Bound states of a network with eight attractive vertices and three leads

The wires are AB, AD, BC, BE, CF, DJ, EG, EH, EI, FI, GI, HJ of length 1. Half-infinite leads start at A, D and E. A continuous ψ has the energy ∫ψ′² + Σαψ(vertex)², with α = −3 at A, C, D, E, H and I; α = −2 at B and G; α = 2 at F and J. Count the levels λ = −κ² below the continuum, and bound them.

Bounds on λ and κ are rounded outwards (lower ones down, upper ones up), and for the supersolution κ coth κℓ is rounded down and κ/sinh κℓ up. Percentages and factors come from the printed bounds, and are rounded up.

For given vertex values, named after the vertices, the least energy is approached with ψ linear on the wires and nearly constant on the leads:

−A² + B² − C² − D² + E² + 4F² − H² + 4J² − 2AB − 2AD − 2BC − 2BE − 2CF − 2DJ − 2EG − 2EH − 2EI − 2FI − 2GI − 2HJ
= −(A + B + D)² − (C + B + F)² + 5(F + B/5 − I/5)² − (H + E + J)² + 5(J − D/5 + E/5)² − (1/5)(D − 5B − E)² + (39/5)(B + I/39)² + 2(E − G/2 − I/2)² − (1/2)(G + 3I)² + (148/39)I².

With five negative squares, there are exactly five negative levels.

Cutting every wire at its midpoint lowers all levels, and forcing ψ = 0 at a vertex's neighbours raises the lowest. Either way, each attractive vertex is left at the centre of a star, whose κ solves one equation.

vertex | cut star | pinned star
A, D | κ[1 + 2 tanh(κ/2)] = 3, κ ≤ 1.371 | κ[1 + 2 coth(κ)] = 3, κ ≥ 0.691
B | κ[3 tanh(κ/2)] = 2, κ ≤ 1.223 | unbound: Σ1/ℓ = 3 ≥ 2
C, H | κ[2 tanh(κ/2)] = 3, κ ≤ 1.981 | κ[2 coth(κ)] = 3, κ ≥ 1.28
E | κ[1 + 4 tanh(κ/2)] = 3, κ ≤ 1.034 | unbound: Σ1/ℓ = 4 ≥ 3
G | κ[2 tanh(κ/2)] = 2, κ ≤ 1.544 | unbound: Σ1/ℓ = 2 ≥ 2
I | κ[3 tanh(κ/2)] = 3, κ ≤ 1.544 | unbound: Σ1/ℓ = 3 ≥ 3

So −3.93 ≤ λ₁ ≤ −1.63.

For given vertex values, the least energy plus κ²∫ψ² is a quadratic form. Its matrix Q has the diagonal α + κ×(leads) + Σκ coth κℓ and the off-diagonals −κ/sinh κℓ. At κ = 1.52, (κ coth κℓ, κ/sinh κℓ) is (1.672, 0.699) for ℓ = 1. Rounded down and applied to (8, 16, 50, 5, 8, 8, 9, 25, 9, 4), Q gives

A: 1.864×8 − 0.699×(16 + 5) = 0.233
B: 3.016×16 − 0.699×(8 + 50 + 8) = 2.122
C: 0.344×50 − 0.699×(16 + 8) = 0.424
D: 1.864×5 − 0.699×(8 + 4) = 0.932
E: 5.208×8 − 0.699×(16 + 9 + 25 + 9) = 0.423
F: 5.344×8 − 0.699×(50 + 9) = 1.511
G: 1.344×9 − 0.699×(8 + 9) = 0.213
H: 0.344×25 − 0.699×(8 + 4) = 0.212
I: 2.016×9 − 0.699×(8 + 8 + 9) = 0.669
J: 5.344×4 − 0.699×(5 + 25) = 0.406

Such a positive vector with no negative row (a supersolution) makes Q positive semidefinite, so λ₁ ≥ −2.3104. In general Q has one negative pivot for each level below −κ². Take the pivots from A to J.

At κ = 1.508 they are 1.83, 2.72, 0.146, 1.51, 4.74, 1.70, 1.21, 0.201, 0.530, 0.360, and at 1.507 the negative one is J's −0.069, so −2.2741 ≤ λ₁ ≤ −2.2710.
At κ = 1.443 they are 1.67, 2.53, 0.021, 0.940, 1.67, −93.0, 1.13, 0.118, 1.11, 0.091, and at 1.442 the negative ones are F's −155 and J's −0.033, so −2.0823 ≤ λ₂ ≤ −2.0793.
At κ = 1.19 they are 1.06, 1.70, −0.510, 0.396, 3.81, 5.50, 0.695, −0.347, 0.182, 0.174, and at 1.189 the negative ones are C's −0.51, H's −0.35 and J's −0.034, so −1.4161 ≤ λ₃ ≤ −1.4137.
At κ = 1.132 they are 0.921, 1.46, −0.664, 0.088, 3.38, 2.58, 0.557, −0.539, −0.210, 0.956, and at 1.131 the negative ones are C's −0.67, H's −0.56, I's −0.22 and J's −0.82, so −1.2815 ≤ λ₄ ≤ −1.2791.
At κ = 0.349 they are −0.570, 2.80, −1.26, 0.377, 0.773, 3.49, −1.45, −0.834, 3.77, 0.040, and at 0.348 the negative ones are A's −0.57, C's −1.3, G's −1.5, H's −0.84 and J's −0.011, so −0.12181 ≤ λ₅ ≤ −0.12110.

Against those upper bounds, κ² of the deepest cut stars overstates the binding energies by at most 73%, 89%, 69%, 87% and a factor of 16, and the supersolution, with κ set just above the numerical ground state's, overstates the first by at most 1.8%.

With R the inverse of the zero-energy form's matrix, changing one α by −1/Rᵥᵥ makes that form singular, and a level passes through zero.

vertex | α | Rᵥᵥ | the count becomes
A | −3 | −153/148 | 4 for α ≥ −311/153 ≈ −2.03
B | −2 | 19/148 | 6 for α < −186/19 ≈ −9.79
C | −3 | −105/148 | 4 for α ≥ −167/105 ≈ −1.59
D | −3 | −54/37 | 4 for α ≥ −125/54 ≈ −2.31
E | −3 | 39/148 | 6 for α < −265/39 ≈ −6.79
F | 2 | 8/37 | 6 for α < −21/8 ≈ −2.63
G | −2 | 55/148 | 6 for α < −258/55 ≈ −4.69
H | −3 | −22/37 | 4 for α ≥ −29/22 ≈ −1.32
I | −3 | 39/148 | 6 for α < −265/39 ≈ −6.79
J | 2 | 19/148 | 6 for α < −110/19 ≈ −5.79